Delsarte–Yudin bounds for 84 axes on ℝP⁵ with the Yukawa repulsion exp(−5r)/r

N = 84 undirected axes in ℝ⁶ act as classical particles. Two at an angle θ have the distance r = sin θ. The energy E sums exp(−5r)/r over all 3486 pairs, and E₀ is its minimum.

Bounds are rounded outwards (lower ones down, upper ones up). Gaps come from the printed bounds, and shares of the gap are rounded so that they add up.

Write exp(−5r)/r as f(t), with t = cos²θ. The zonal polynomials of ℝP⁵ are P₁ = (6t − 1)/5, P₂ = (80t² − 48t + 3)/35, P₃ = (112t³ − 120t² + 30t − 1)/21, P₄ = (2304t⁴ − 3584t³ + 1680t² − 240t + 5)/165, … By the addition theorem, each structure factor S_k = 1 + (1/42) Σ_pairs P_k(t) is a sum of squares. For h = Σ c_k P_k,
E = 3528 c₀ − 42 h(1) + Σ_pairs (f − h) + 42 Σ_(k≥1) c_k S_k,
so E₀ ≥ 3528 c₀ − 42 h(1) if h ≤ f and c₁, c₂, … ≥ 0.

Where should h touch f? The uniform moments are ⟨t^j⟩ = 1/6, 1/16, 1/32, 7/384, … If S₁ to S_m vanished, a particle's 83 partners would have Σ t^j = 84⟨t^j⟩ − 1 = 13, 17/4, 13/8, 17/32, … up to j = m. Rule m, the Gauss or Radau quadrature for these sums, puts w partners at each root t of a polynomial. As f's derivatives are nonnegative, its Hermite interpolant there is an h ≤ f. Each has c_k ≥ 0, and proves E₀ ≥ 42 Σ w f. The last column is the rule's own 1 + Σ w P_(m+1)(t), which no real configuration can make negative. All entries are calculated from the unrounded t and w.
m | polynomial | t (w) | f(t) | lower bound | S_(m+1)
1 | 83t − 13 | 0.157 (83) | 0.01104 | 38.47 | −5.1
2 | t(52t − 17) | 0 (43.24), 0.327 (39.76) | 0.006738, 0.02016 | 45.90 | −1.3
3 | 60t² − 26t + 1 | 0.043 (55.82), 0.391 (27.18) | 0.007670, 0.02585 | 47.497 | 1.4
At m = 4, the rule has a root outside (0, 1). Rule 3 has S₅ = 2.1, S₆ = −0.56, S₇ = 1.8, S₈ = 0.92, S₉ = 1.0.

For an explicit h of degree 3, round the nodes to 0.05, 0.05, 0.4, 0.4 (doubled where h is tangent). Calculated unrounded and shown to 6 decimals, f's divided differences are
order 0: 0.007846, 0.007846, 0.026848, 0.026848
order 1: 0.024254, 0.054291, 0.109024
order 2: 0.08582, 0.156381
order 3: 0.201603
h = 0.007846 + 0.024254(t − 0.05) + 0.08582(t − 0.05)² + 0.201603(t − 0.05)²(t − 0.4)
= 0.006646 + 0.02424t − 0.014982t² + 0.201603t³
= 0.01605 + 0.07571 P₁ + 0.087947 P₂ + 0.037801 P₃.
Here f − h = (t − 0.05)²(t − 0.4)² f⁽⁴⁾(ξ)/24 ≥ 0, h(1) = 0.217508 and E₀ ≥ 47.48.

Rule 3 violates S₆ ≥ 0. Linear programs go further, with h ≤ f proved in interval arithmetic.
degree | k > 3 held at S_k ≈ 0 | nearest shells t (w) with w ≥ 0.01, uncertified | lower bound | next S_k ≤ −0.002 (k ≤ 16) | seconds
6 | 6 | 0 (16.19), 0.067 (40.98), 0.397 (25.83) | 47.565 | – | 0.03

The best of 1000 numerical descents has, numerically, 84 inequivalent sites, with t from 0 to 0.501. Its verified energy gives 47.565 ≤ E₀ ≤ 47.850. Random positions average 68.70, so the correlation energy (the amount that the upper bound saves) is 20.85. Relative to the correlation energy, the gap is 45% at degree 1, 9.4% at 2, 1.7% at 3 and 1.4% at 6.

Of the remaining gap of 0.285, Σ (f − h) supplies 59.7% (all shares are uncertified, and from unrounded values). Here the trial's pairs are assigned to the relaxed optimum's nearest shell in t:
r | partners, relaxed | partners, trial | share of gap
0.777 | 25.8 | 25.05 | 45.7%
0.966 | 41.0 | 29.1 | 12.7%
1.000 | 16.2 | 28.86 | 1.3%
The S_k supply 40.3%. Forbidding P_k at degree 6 adds the last column to the relative gap. A 0 means zero within the solvers' tolerance.
k | c_k | relaxed S_k | trial S_k | share of gap | loss
1 | 0.0756 | 0 | 9.8×10⁻⁵ | 0.1% | 106%
2 | 0.0873 | 0 | 0.00099 | 1.3% | 41%
3 | 0.0375 | 0 | 0.013 | 7.3% | 6.9%
4 | 0 | 1.5 | 1.8 | 0% | 0
5 | 0 | 1.8 | 1.2 | 0% | 0
6 | 0.00326 | 0 | 0.65 | 31.6% | 0.33%

No slack term can exceed the gap, so a ground state has every r ≥ 0.36 (by interval bounds on the last f − h; the trial's least is 0.706) and S₁ ≤ 0.285/(42c₁) ≤ 0.090.